Building the Kantorovich potential of four electrons on 9 sites of a square lattice

A finite lattice model has four electrons, at most one per site. The sites are A (1,0), B (2,0), C (0,1), D (1,1), E (2,1), F (1,2), G (2,2), H (1,3), J (2,3):

    A B
  C D E
    F G
    H J

The Coulomb pair energy 60/r is rounded to w = 60, 42, 30, 27, 21, 20, 19 at squared distances r² = 1, 2, 4, 5, 8, 9, 10. The mean occupations are ρ = A 0.6, B 0.2, C 0.3, D 0.7, E 0.7, F 0.2, G 0.7, H 0.4, J 0.2. A plan is a mixture of configurations (lists of occupied sites) with these means, and V is the least mean repulsion of any plan. No quantum state with these occupations has less.

The pair energies are
   B  C  D  E  F  G  H  J
A 60 42 60 42 30 27 20 19
B    27 42 60 27 30 19 20
C       60 30 42 27 27 21
D          60 60 42 30 27
E             42 60 27 30
F                60 60 42
G                   42 60
H                      60

Given any potential u on the sites, call a configuration's repulsion minus its sum of u its net energy. If c is the lowest of the 126 net energies, averaging gives V ≥ c + Σ u_i ρ_i. Start from u = 0. The lowest configuration is BCGH, so V ≥ c = 27 + 30 + 19 + 27 + 27 + 42 = 172.

If every lowest configuration has at most k electrons in a set S, but ρ(S) > k, raising u on S by δ gains δ(ρ(S) − k), until a fuller configuration ties. Each step scans many sets for an S with a large gain. It lists the configurations that are lowest, then one that ties with them soonest and its present net energy.
1. S = DEFG has ρ = 2.3 but gets 1 from BCGH. AEFJ has 2 there, at 205, so δ = 33. Now u = (0, 0, 0, 33, 33, 33, 33, 0, 0), c = 139, V ≥ 214.9.
2. S = DE has ρ = 1.4 but gets at most 1 from AEFJ, BCGH, BDGH. CDEJ has 2 there, at 228 − 33 − 33 = 162, so δ = 23. Now u = (0, 0, 0, 56, 56, 33, 33, 0, 0), c = 116, V ≥ 224.1.
3. S = ACDFG has ρ = 2.5 but gets 2 from AEFJ, BDGH, CDEJ, DEFJ, DEGH. ADGH has 3 there, at 221 − 56 − 33 = 132, so δ = 16. Now u = (16, 0, 16, 72, 56, 49, 49, 0, 0), c = 84, V ≥ 232.1.
4. S = ABDE has ρ = 2.2 but gets 2 from ADGH, AEFJ, BDGH, CDEJ, DEFJ, DEGH. ADEJ has 3 there, at 238 − 16 − 72 − 56 = 94, so δ = 10. Now u = (26, 10, 16, 82, 66, 49, 49, 0, 0), c = 64, V ≥ 234.1.
5. S = ABCEG has ρ = 2.5 but gets at most 2 from ADEJ, ADGH, AEFJ, BDGH, CDEJ, DEFJ, DEGH. CDEG has 3 there, at 279 − 16 − 82 − 66 − 49 = 66, so δ = 2. Now u = (28, 12, 18, 82, 68, 49, 51, 0, 0), c = 60, V ≥ 235.1.
6. S = ABEG has ρ = 2.2 but gets at most 2 from ADEJ, ADGH, AEFJ, BDGH, CDEG, CDEJ, DEGH. ADEG has 3 there, at 291 − 28 − 82 − 68 − 51 = 62, so δ = 2. Now u = (30, 14, 18, 82, 70, 49, 53, 0, 0), c = 56, V ≥ 235.5.
7. S = ABCEH has ρ = 2.2 but gets 2 from ADEG, ADEJ, ADGH, AEFJ, BDGH, CDEG, DEGH. ACEG has 3 there, at 228 − 30 − 18 − 70 − 53 = 57, so δ = 1. Now u = (31, 15, 19, 82, 71, 49, 53, 1, 0), c = 54, V ≥ 235.7.

The lowest configurations can now be mixed into ρ, and such a plan attains the bound:
probability | configuration | repulsion | sum of u
0.2 | AEFJ | 42 + 30 + 19 + 42 + 30 + 42 = 205 | 151
0.2 | BDGH | 42 + 30 + 19 + 42 + 30 + 42 = 205 | 151
0.2 | CDEG | 60 + 30 + 27 + 60 + 42 + 60 = 279 | 225
0.1 | ACEG | 42 + 42 + 27 + 30 + 27 + 60 = 228 | 174
0.1 | ADEG | 60 + 42 + 27 + 60 + 42 + 60 = 291 | 237
0.1 | ADEH | 60 + 42 + 20 + 60 + 30 + 27 = 239 | 185
0.1 | ADGH | 60 + 27 + 20 + 42 + 30 + 42 = 221 | 167
Hence V = 0.2·205 + 0.2·205 + 0.2·279 + 0.1·228 + 0.1·291 + 0.1·239 + 0.1·221 = 235.7, which is 56.45 below the mean field, Σ_{i<j} w_ij ρ_i ρ_j = 292.15. Relative to that 56.45, the gap was 113% initially, 21% after step 2, 2.8% after step 4 and 0.35% after step 6.